Ising model on the ABC-stacked triangular lattice, with J₁, J₂, J₃, J₄, J₅ and J₇

The infinite ABC-stacked triangular lattice consists of the integer points (x, y, z) with x − y ≡ z mod 3, with metric R² = x² + xy + y² + 4z². Each site has a spin σ = ±1, and H = Σ J σᵢσⱼ, counting each pair once, with couplings labelled by symmetry class.

class | R² | example | pairs per site
1 | 3 | (0,0,0) to (1,1,0) | 3
2 | 5 | (0,0,0) to (1,0,1) | 3
3 | 8 | (0,0,0) to (0,2,1) | 3
4 | 9 | (0,0,0) to (3,0,0) | 3
5 | 11 | (0,0,0) to (2,1,1) | 6
7 | 17 | (0,0,0) to (1,3,1), Δz = ±1 | 6

Bound the ground-state energy per site, E₀, for (J₁, J₂, J₃, J₄, J₅, J₇) = (5, −4, 2, 4, 4, 1), (−12, −2, 1, 8, 3, −3), (10, 3, 2, −4, −1, −1), (3, −1, −1, −1, 1, 1) and (5, −4, −1, 2, 3, 1).

With spatial averages C = ⟨σᵢσⱼ⟩, the energy per site is E = 3J₁C₁ + 3J₂C₂ + 3J₃C₃ + 3J₄C₄ + 6J₅C₅ + 6J₇C₇. An inequality that holds in every state of a small cluster can be averaged over all the cluster's symmetry images. That makes it a linear constraint on these moments in any configuration, periodic or not. Below, a, b, c, … are the values on a cluster's sites, in order, and brackets give the classes of their pairs. Each step adds a constraint that the last optimum violates, and minimizes E again. The steps were picked from a wider search, with the final certificate known.

For (5, −4, 2, 4, 4, 1), E = 15C₁ − 12C₂ + 6C₃ + 12C₄ + 24C₅ + 6C₇. Term by term, E ≥ −75 at the moments (C₁, C₂, C₃, C₄, C₅, C₇) = (−1, 1, −1, −1, −1, −1).
On the triangle a (0,0,0), b (−1,2,0), c (2,1,1) [ab in class 1; ac, bc in 5], ⟨(a+b+c)²⟩ = 3 + 2C₁ + 4C₅ ≥ 1, as the sum is odd, so L₁ = 1 + C₁ + 2C₅ ≥ 0. It was −2 at the last optimum; now linear programming gives E ≥ −51 at (−1, 1, −1, −1, 0, −1).
On the equilateral triangle a (0,0,0), b (3,0,0), c (0,3,0) [all pairs in class 4], (a+b+c)² ≥ 1 gives L₂ = 1 + 3C₄ ≥ 0. It was −2; now E ≥ −43 at (−1, 1, −1, −1/3, 0, −1).
On (0,0,0), (1,1,0), (1,0,1) [ab in 1; ac, bc in 2], (a+b−c)² ≥ 1 gives L₃ = 1 + C₁ − 2C₂ ≥ 0. It was −2; now E ≥ −37 at (1, 1, −1, −1/3, −1, −1).
On (0,0,0), (3,0,0), (0,2,1) [ac in 3; ab in 4; bc in 5], (a+b+c)² ≥ 1 gives L₄ = 1 + C₃ + C₄ + C₅ ≥ 0. It was −4/3; now E ≥ −29 at (−1, 0, −2/3, −1/3, 0, −1).
On (0,0,0), (3,0,0), (1,3,1) [ab in 4; bc in 5; ac in 7], (a+b+c)² ≥ 1 gives L₅ = 1 + C₄ + C₅ + C₇ ≥ 0. It was −1/3; now E ≥ −27 at (−1, 0, −1, 0, 0, −1).
On (2,−1,0), (0,0,0), (1,3,1) [ab in 1; ac, bc in 7], (a+b+c)² ≥ 1 gives L₆ = 1 + C₁ + 2C₇ ≥ 0. It was −2; now E ≥ −25 at (−1/3, 1/3, −1/3, −1/3, −1/3, −1/3).
On a (2,−1,0), b (0,0,0), c (3,0,0), d (0,2,1), e (1,3,1) [ab, ac, de in 1; bd in 3; bc in 4; ad, cd, ce in 5; ae, be in 7], ⟨(a+b+c+d+e)²⟩ = 5 + 6C₁ + 2C₃ + 2C₄ + 6C₅ + 4C₇ ≥ 1, so L₇ = 2 + 3C₁ + C₃ + C₄ + 3C₅ + 2C₇ ≥ 0. It was −4/3; now E ≥ −71/3 at (1/9, 5/9, −1/9, −1/3, −5/9, −1/9).
On a (2,−1,0), b (0,0,0), c (3,0,0), d (1,0,1), e (0,2,1) [ab, ac, de in 1; ad, bd in 2; be, cd in 3; bc in 4; ae, ce in 5], ⟨(a+b+c−d+e)²⟩ = 5 + 2C₁ − 4C₂ + 2C₄ + 4C₅ ≥ 1, so L₈ = 2 + C₁ − 2C₂ + C₄ + 2C₅ ≥ 0. It was −4/9; now E ≥ −21 at (−1/3, 1/3, −1/3, −1/3, −1/3, 1/3).
The certificate is E + 21 = 3L₄ + 3L₇ + 6L₈, in which no term is negative. From above, a search of periodic cells suggests σ = −1 only where 4x + 2y − z ≡ 0, 3, 6 mod 18 (6-site cell). Per cell 8 of 18, 6 of 18, 10 of 18, 12 of 18, 28 of 36 and 20 of 36 pairs are antiparallel, and the moments are (1/9, 1/3, −1/9, −1/3, −5/9, −1/9), so E₀ = −21.
Relative to the ordering energy (a uniformly random configuration’s energy minus this one’s), 21, the gap went 257%, 143%, 105%, 76%, 38%, 29%, 19%, 13%, 0, and dropping one constraint reopens it to 15% (L₄), 19% (L₇) or 13% (L₈). The simpler choice of σ = −1 only where y ≡ 0, 1 mod 4 (4-site cell) has moments (−1/3, 1/3, −1/3, 1/3, −1/3, 1/3), so the certificate's nonzero terms are L₄ = 2/3, L₇ = 2/3 and L₈ = 2/3, and it lies 3·(2/3) + 3·(2/3) + 6·(2/3) = 8 above the lower bound.

For (−12, −2, 1, 8, 3, −3), E = −36C₁ − 6C₂ + 3C₃ + 24C₄ + 18C₅ − 18C₇. With L₁ to L₈, E ≥ −81 at (1, 1/3, 1/3, −1/3, −1, 1).
On (0,0,0), (3,0,0), (1,1,0) [ac, bc in 1; ab in 4], (a+b−c)² ≥ 1 gives L₉ = 1 − 2C₁ + C₄ ≥ 0. It was −4/3; now E ≥ −57 at (1, 1, −1, 1, −1, 1).
On (3,0,0), (1,1,0), (0,−1,1) [ab in 1; bc in 5; ac in 7], (b+c−a)² ≥ 1 gives L₁₀ = 1 − C₁ + C₅ − C₇ ≥ 0. It was −2; now E ≥ −39 at (1/3, 2/3, −1, −1/3, 1/3, 1).
On (0,0,0), (3,0,0), (0,−1,1) [ac in 2; ab in 4; bc in 7], (a+b−c)² ≥ 1 gives L₁₁ = 1 − C₂ + C₄ − C₇ ≥ 0. It was −1; now E ≥ −71/2 at (1/3, 1/2, −1/6, −1/3, −1/2, 1/6).
On (0,0,0), (1,1,0), (0,−1,1) [ab in 1; ac in 2; bc in 5], (b+c−a)² ≥ 1 gives L₁₂ = 1 − C₁ − C₂ + C₅ ≥ 0. It was −1/3; now E ≥ −35 at (1/3, 1/3, −1/3, −1/3, −1/3, 1/3).
On a (0,0,0), b (3,0,0), c (1,1,0), d (−1,1,1), e (0,2,1) [ac, bc, de in 1; ad, ce in 2; ae, cd in 3; ab in 4; be in 5; bd in 7], ⟨(a+b−c−d+e)²⟩ = 5 − 6C₁ − 4C₂ + 4C₃ + 2C₄ + 2C₅ − 2C₇ ≥ 1, so L₁₃ = 2 − 3C₁ − 2C₂ + 2C₃ + C₄ + C₅ − C₇ ≥ 0. It was −4/3; now E ≥ −33 at (1/3, 1/3, 1/3, −1/3, −1/3, 1/3).
The certificate is E + 33 = (9/2)L₂ + (15/2)L₉ + 15L₁₀ + (3/2)L₁₁ + (3/2)L₁₂ + (3/2)L₁₃. Take σ = −1 only where 2x + y + 2z ≡ 0, 1 mod 4 (4-site cell). Per cell 4 of 12, 4 of 12, 4 of 12, 8 of 12, 16 of 24 and 8 of 24 pairs are antiparallel, which matches the optimum, so E₀ = −33.
Relative to the ordering energy, 33, the gap went 145%, 73%, 18%, 7.6%, 6.1%, 0, and dropping one constraint reopens it to 14% (L₂), 30% (L₉), 44% (L₁₀), 3.0% (L₁₁), 1.5% (L₁₂) or 6.1% (L₁₃). For general couplings the multipliers are (J₁ + J₂ + J₃ + 2J₄ + 4J₅ + 2J₇)/2 on L₂, (−3J₁ − 3J₃ − 6J₅)/2 on L₉, (3J₂ + 6J₅ − 6J₇)/2 on L₁₀, (−3J₂ − 3J₃ − 6J₅ − 6J₇)/2 on L₁₁, (6J₅ + 6J₇ − 3J₂ − 3J₃)/2 on L₁₂ and 3J₃/2 on L₁₃. Varying J₃ alone, the proof holds for 0 ≤ J₃ ≤ 2.

For (10, 3, 2, −4, −1, −1), E = 30C₁ + 9C₂ + 6C₃ − 12C₄ − 6C₅ − 6C₇. With L₁ to L₁₃, E ≥ −69 at (−1, −1, −1, 1, 1, 1).
On (2,−1,0), (0,0,0), (1,1,0) [all pairs in class 1], (a+b+c)² ≥ 1 gives L₁₄ = 1 + 3C₁ ≥ 0. It was −2; now E ≥ −49 at (−1/3, −1, −1, 1, 1, 1).
On the sites of L₄, (a−b+c)² ≥ 1 gives L₁₅ = 1 + C₃ − C₄ − C₅ ≥ 0. It was −2; now E ≥ −37 at (−1/3, −1, −1/3, 1, −1/3, 1).
On the sites of L₁₁, (a−b+c)² ≥ 1 gives L₁₆ = 1 + C₂ − C₄ − C₇ ≥ 0. It was −2; now E ≥ −25 at (−1/3, −1, −1, 0, 0, 0).
On the sites of L₃, (a+b+c)² ≥ 1 gives L₁₇ = 1 + C₁ + 2C₂ ≥ 0. It was −4/3; now E ≥ −23 at (−1/3, −1/3, −1, 1/3, −1/3, 1/3).
On a (0,0,0), b (1,1,0), c (−1,2,0), d (1,0,1), e (0,2,1) [ab, ac, bc, de in 1; ad, bd, be, ce in 2; ae, cd in 3], ⟨(a+b+c+d+e)²⟩ = 5 + 8C₁ + 8C₂ + 4C₃ ≥ 1, so L₁₈ = 1 + 2C₁ + 2C₂ + C₃ ≥ 0. It was −4/3, but (−1/3, −1/3, 1/3, 1, 1/3, −1/3) still reaches −23.
On (0,0,0), (0,3,0), (1,0,1) [ac in 2; ab in 4; bc in 5], (a−b+c)² ≥ 1 gives L₁₉ = 1 + C₂ − C₄ − C₅ ≥ 0. It was −2/3; now E ≥ −67/3 at (−1/3, −1/9, −1/9, 1, −1/9, −1/9).
The certificate is E + 67/3 = (28/3)L₁₄ + 5L₁₅ + 6L₁₆ + L₁₈ + L₁₉. Take σ = −1 only where 2x + z ≡ 0, 1, 4 mod 6 (6-site cell). Per cell 12 of 18, 10 of 18, 10 of 18, 0 of 18, 20 of 36 and 20 of 36 pairs are antiparallel, which matches the optimum, so E₀ = −67/3.
Relative to the ordering energy, 67/3, the gap went 209%, 119%, 66%, 12%, 3.0%, 3.0%, 0, and dropping one constraint reopens it to 61% (L₁₄), 30% (L₁₅), 30% (L₁₆), 3.0% (L₁₈) or 3.0% (L₁₉). For general couplings the multipliers are (3J₁ − 2J₂ − 2J₃ − 4J₅ − 4J₇)/3 on L₁₄, 2J₃ − J₂ − 2J₅ − 2J₇ on L₁₅, −6J₇ on L₁₆, J₂ + J₃ + 2J₅ + 2J₇ on L₁₈, J₂ − 2J₃ − 4J₅ + 2J₇ on L₁₉ and 6J₅ + 6J₇ − 3J₄ on (1 − C₄). Varying J₃ alone, the proof holds for 1 ≤ J₃ ≤ 5/2. Below 1 the structure is beaten by σ = −1 only where y ≡ 0 mod 3 (3-site cell), with moments (−1/3, 1/9, 1/9, 1, 1/9, 1/9). Above 5/2 it is beaten by σ = −1 only where y + 4z ≡ 0, 1, 3, 6 mod 8 (8-site cell), with moments (−1/3, 0, −1/3, 2/3, 0, 1/3).

For (3, −1, −1, −1, 1, 1), E = 9C₁ − 3C₂ − 3C₃ − 3C₄ + 6C₅ + 6C₇. With L₁ to L₁₉, E ≥ −14 at (−1/3, 1/3, 1, 1, −1/3, −1/3).
On the sites of L₄, (b+c−a)² ≥ 1 gives L₂₀ = 1 − C₃ − C₄ + C₅ ≥ 0. It was −4/3; now E ≥ −10 at (−1/3, 1/3, 1, −1/3, −1/3, −1/3).
On a (2,−1,0), b (0,0,0), c (1,1,0), d (2,1,1), e (0,2,1) [ab, ac, bc, de in 1; cd, ce in 2; ad, be in 3; ae, bd in 5], ⟨(a+b+c−d−e)²⟩ = 5 + 8C₁ − 4C₂ − 4C₃ − 4C₅ ≥ 1, so L₂₁ = 1 + 2C₁ − C₂ − C₃ − C₅ ≥ 0. It was −2/3, but (−1/3, 1/3, 1/3, 1/3, −1/3, −1/3) still reaches −10.
On a (0,0,0), b (2,2,0), c (0,3,0), d (−1,1,1), e (2,1,1) [bc in 1; ad, be in 2; ce in 3; ac, de in 4; ae, cd in 5; ab in a further class 6, with R² = 12; bd in 7], ⟨(b+c+d−a−e)²⟩ = 5 + 2C₁ − 4C₂ − 2C₃ − 4C₄ + 4C₅ + 2C₇ − 2C₆ ≥ 1, so 2 + C₁ − 2C₂ − C₃ − 2C₄ + 2C₅ + C₇ − C₆ ≥ 0. On a (1,−2,0), b (2,−1,0), c (3,0,0), d (−1,1,1), e (0,2,1) [ab, bc, de in 1; ad, bd, be, ce in 5; ac in 6; ae, cd in 7], ⟨(a+b+c+d+e)²⟩ = 5 + 6C₁ + 8C₅ + 4C₇ + 2C₆ ≥ 1, so 2 + 3C₁ + 4C₅ + 2C₇ + C₆ ≥ 0. Adding these two cancels C₆ and leaves L₂₂ = 4 + 4C₁ − 2C₂ − C₃ − 2C₄ + 6C₅ + 3C₇ ≥ 0. It was −2; now E ≥ −8 at (−1/3, 1/9, 1/9, 1, 1/9, −1/3).
The certificate is E + 8 = (3/2)L₆ + (1/2)L₁₄ + L₂₀ + L₂₁ + L₂₂. Take σ = −1 only where y ≡ 0 mod 2 (2-site cell). Per cell 4 of 6, 4 of 6, 0 of 6, 4 of 6, 8 of 12 and 8 of 12 pairs are antiparallel, and the moments are (−1/3, −1/3, 1, −1/3, −1/3, −1/3), so E₀ = −8.
Relative to the ordering energy, 8, the gap went 75%, 25%, 25%, 0, and dropping one constraint reopens it to 22% (L₆), 2.3% (L₁₄), 7.1% (L₂₀), 13% (L₂₁) or 25% (L₂₂). The simpler choice of σ = +1 everywhere has moments (1, 1, 1, 1, 1, 1), so the certificate's nonzero terms are L₆ = 4, L₁₄ = 4 and L₂₂ = 12, and it lies (3/2)·4 + (1/2)·4 + 12 = 20 above the lower bound.

For (5, −4, −1, 2, 3, 1), E = 15C₁ − 12C₂ − 3C₃ + 6C₄ + 18C₅ + 6C₇. With L₁ to L₂₂, E ≥ −93/5 at (−13/45, 1/3, 4/9, −1/3, −16/45, −4/45).
On (0,0,0), (3,0,0), (1,0,1) [ac in 2; bc in 3; ab in 4], (a+b−c)² ≥ 1 gives L₂₃ = 1 − C₂ − C₃ + C₄ ≥ 0. It was −1/9; now E ≥ −255/14 at (−2/7, 5/14, 5/14, −2/7, −5/14, −1/14).
On a (1,−2,0), b (2,−1,0), c (0,0,0), d (3,0,0), e (1,1,0), f (−1,2,0), g (1,0,1), k (−1,1,1), l (0,2,1), add these lines, whose means follow the arrows:
  5kl + 2(ab + bd + gk + gl) + ce + cf + ef − (ac + bc + be + de) → 12C₁
  bg − (cg + eg) − 2(ck + el + fk + fl) → −9C₂
  ag + dg − fg − 2(cl + ek) → −3C₃
  −(ae + bf + cd) → −3C₄
  3(ak + bk + bl + dl) → 12C₅
  3(al + dk) → 6C₇
  2ad − (af + df) → 0, in class 6
Over 2⁹ states the least sum is −9, so L₂₄ = 3 + 4C₁ − 3C₂ − C₃ − C₄ + 4C₅ + 2C₇ ≥ 0. It was −6/7; now E ≥ −16 at (−1/3, 1/3, 1/3, −1/3, −1/3, 1/3).
The certificate is E + 16 = (3/2)L₁ + (5/2)L₂ + (3/2)L₈ + 3L₂₄. Take σ = −1 only at (0,1,−1), (0,0,0), (0,3,0), (1,4,0), (4,0,1), (0,2,1), with periods (2,2,0), (−1,0,2), (5,−4,0) (12-site cell). Per cell 20 of 36, 12 of 36, 16 of 36, 24 of 36, 52 of 72 and 36 of 72 pairs are antiparallel, and the moments are (−1/9, 1/3, 1/9, −1/3, −4/9, 0), so E₀ = −16.
Relative to the ordering energy, 16, the gap went 16%, 14%, 0, and dropping one constraint reopens it to 7.8% (L₁), 6.9% (L₂), 3.1% (L₈) or 14% (L₂₄). The simpler choice of σ = −1 only where y ≡ 0, 1, 2 mod 6 (6-site cell) has moments (1/9, 5/9, 1/9, −1/3, −1/3, −1/3), so the certificate's nonzero term is L₁ = 4/9, and it lies (3/2)·(4/9) = 2/3 above the lower bound.

The searches whose results were kept took 2 s.